Moment hierarchy for the spin-1/2 Heisenberg model on a partly bond-decorated triakis triangular lattice, J = (1, 1, 1)

Spins 1/2 sit on the infinite triakis triangular lattice with an extra site on each bond of one kind. Its 2D cell has nine sites (A, B1, B2, C1 to C6), and A(1,0) is A shifted by (1,0) cells. Each cell's 15 bonds form three symmetry classes:
class 1, J₁ = 1: A–A(1,0), A–A(0,1), A–A(1,−1) (original bonds, making a connected net)
class 2, J₂ = 1: A–C1, A–C2, A–C3, A–C4, A–C5, A–C6 (making six-arm stars)
class 3, J₃ = 1: B1–C1, B1–C2(−1,0), B1–C3(0,−1), B2–C4, B2–C5(1,0), B2–C6(0,1) (making three-arm stars)
H = Σ J Sᵢ·Sⱼ counts each bond once, with ħ = 1. Bound the ground-state energy per site, e.

Bounds and proved ranges are rounded outwards (lower ends down, upper ends up), and a tiny safety margin can shift even round values. Gaps and percentages come from the printed numbers.

Let c₁, c₂, c₃ be the means of ⟨S·S⟩ over each class. Then e = (1/3)c₁ + (2/3)c₂ + (2/3)c₃. Adding angular momenta shows 3c₃ ≥ −5/4 on a three-arm star (B1, C1, C2(−1,0), C3(0,−1)), 6c₂ ≥ −2 on a six-arm star (A, C1, C2, C3, C4, C5, C6) and 6c₁ + 6c₂ ≥ −7/2 on a twelve-arm star. Multiplying by 2/9, 1/18 and 1/18 and summing gives e ≥ −0.5834.

Any state bounds e from above. These repeat a unit along the given cell vectors, perhaps with commuting or disjoint gates on top, so that interval arithmetic can evaluate them on the infinite lattice.
optimized unit | repeated by | e ≤
27 unentangled spins | (1,1) (1,−2) | −0.3005
27 spins with 45 commuting gates exp(−iθSᶻSᶻ), one a bond, in local axes | (1,1) (1,−2) | −0.4239
one 14-site and one 13-site cluster | (1,0) (1,−3) | −0.4108
one 15-site and three 4-site clusters joined by five 4-site gates | (1,1) (1,−2) | −0.4402

The matrix ⟨P†Q⟩ over any list of operators is positive semidefinite in every state. A ground state averaged over symmetries keeps its energy, so entries can be equated under translations and 12 point operations, and many vanish or coincide by spin symmetries and time reversal. Optimizing over the remaining entries, or moments, is a semidefinite program, whose dual certificate is verified in interval arithmetic. Lists are centred on A, B1 and C1, with 1 included, and reach is the sum of an operator's sites' distances from the centre, in bonds. For example, with A, A(1,0), C1 as sites 0 to 2, the matrix's real part, summed over components, includes
P \ Q | S₀ | S₁ | S₂ | iS₀×S₁ | iS₀×S₂
S₀ | 3/4 | c₁ | c₂ | −c₁ | −c₂
S₁ | c₁ | 3/4 | ⟨S₁·S₂⟩ | c₁ | 0
S₂ | c₂ | ⟨S₁·S₂⟩ | 3/4 | 0 | c₂
iS₀×S₁ | −c₁ | c₁ | 0 | 3/8 − (1/2)c₁ | (1/2)⟨S₁·S₂⟩
iS₀×S₂ | −c₂ | 0 | c₂ | (1/2)⟨S₁·S₂⟩ | 3/8 − (1/2)c₂

rung | operators added (how many at each centre) | moments | e ≥ | relative gap to −0.4402 | uncertified c₁, c₂, c₃ | seconds
1 | Sᵢ to reach 1 (13+4+3) | 13 | −1.1251 | 156% | −0.38, −0.75, −0.75 | <0.1
2 | Sᵢ to reach 2 (67+7+16) | 91 | −0.9017 | 105% | −0.20, −0.63, −0.63 | <0.1
3 | Sᵢ·Sⱼ on bonds to reach 2 (18+3+2) | 99 | −0.6513 | 48% | −0.15, −0.44, −0.46 | <0.1
4 | Sᵢ×Sⱼ on bonds to reach 2 (18+3+2) | 112 | −0.5172 | 17% | −0.12, −0.31, −0.40 | <0.1
5 | rank-2 SᵢSⱼ on bonds to reach 2 (18+3+2) | 112 | −0.5172 | 17% | −0.12, −0.31, −0.40 | <0.1
6 | products of spins two steps apart to reach 2 (342+18+42) | 1104 | −0.4885 | 11% | −0.11, −0.29, −0.39 | 2
7 | Sᵢ to reach 3 (175+31+67); Sᵢ·Sⱼ on bonds to reach 4 (102+9+23); rank-2 SᵢSⱼ on bonds to reach 3 (78+6+15); three-spin products to reach 2 (264+12+4) | 4109 | −0.4800 | 9.0% | −0.09, −0.28, −0.39 | 38
Rank 2 is the symmetric traceless part of the tensor product, and pairs two steps apart get all three products. Three-spin products live on connected triples, as Sᵢ(Sⱼ·Sₖ) and Sᵢ·(Sⱼ×Sₖ). The levels of a three-arm star require 3c₃ ≥ −1.25, but rungs 1, 2 and 3 have −2.25, −1.89 and −1.38. Rung 4 has −1.20.

Starting from rung 6's −0.4885, each group of operators is either dropped or extended by one shell, and the extensions' gains were used to choose rung 7:
operators | e ≥ if dropped | next reach (how many) | moments | e ≥ if extended
Sᵢ | −0.4897 | 3 (175+31+67) | 1275 | −0.4825
Sᵢ·Sⱼ on bonds | −0.4885 | 3 (78+6+15) | 1532 | −0.4885
Sᵢ×Sⱼ on bonds | −0.4886 | 3 (78+6+15) | 1950 | −0.4851
rank-2 SᵢSⱼ on bonds | −0.4885 | 3 (78+6+15) | 2377 | −0.4885
products of spins two steps apart | −0.5172 | not run | – | –
three-spin products | absent | 2 (264+12+4) | 1104 | −0.4863
Dropping products of spins two steps apart costs most, 0.0287 or 59% of that rung's gap. Of the extensions that were run, that of Sᵢ gains most, 0.006 or 12% of that rung's gap. Adding Sᵢ·Sⱼ on bonds gained 0.2504 at first, but none of that is lost by dropping them now.

Rung 7 raises the −0.5834 worked out above to −0.4800, with a separate certificate that isn't printed. So −0.4800 ≤ e ≤ −0.4402, which is 0.1397 to 0.1795 below the unentangled state's −0.3005. Minimizing and maximizing a mean under rung 6 and e ≤ −0.4402 bounds it too.
symmetry-averaged mean | rung 7, uncertified | best trial state | proved range
c₁ | −0.088 | 0.049 | −0.203 to 0.143
c₂ | −0.284 | −0.294 | −0.329 to −0.152
c₃ | −0.392 | −0.391 | −0.417 to −0.287
S·S on A–B1 (2 steps) | 0.084 | not run | −0.087 to 0.187
S·S on A–C1(1,0) (2 steps) | −0.015 | not run | −0.204 to 0.154
S·S on A–B1(1,1) (3 steps) | −0.070 | not run | ≥ −0.477
S·S on A–C1(1,1) (3 steps) | 0.041 | not run | not run

At other values of J₃, rung 6 and a state with commuting gates, its repeating unit and angles chosen afresh for each row, give these bounds, beside the rung's uncertified means:
J₃ | e ≥ | e ≤ | relative gap | c₁ | c₂ | c₃ | S·S on A–B1
0.25 | −0.3014 | −0.2682 | 12% | −0.12 | −0.30 | −0.35 | 0.06
0.5 | −0.3615 | −0.3098 | 17% | −0.12 | −0.30 | −0.37 | 0.06
0.75 | −0.4240 | −0.3644 | 16% | −0.12 | −0.29 | −0.38 | 0.06
1.25 | −0.5545 | −0.4857 | 14% | −0.10 | −0.28 | −0.40 | 0.07
1.5 | −0.6213 | −0.5488 | 13% | −0.09 | −0.28 | −0.40 | 0.07
2 | −0.7564 | −0.6769 | 12% | −0.08 | −0.28 | −0.41 | 0.08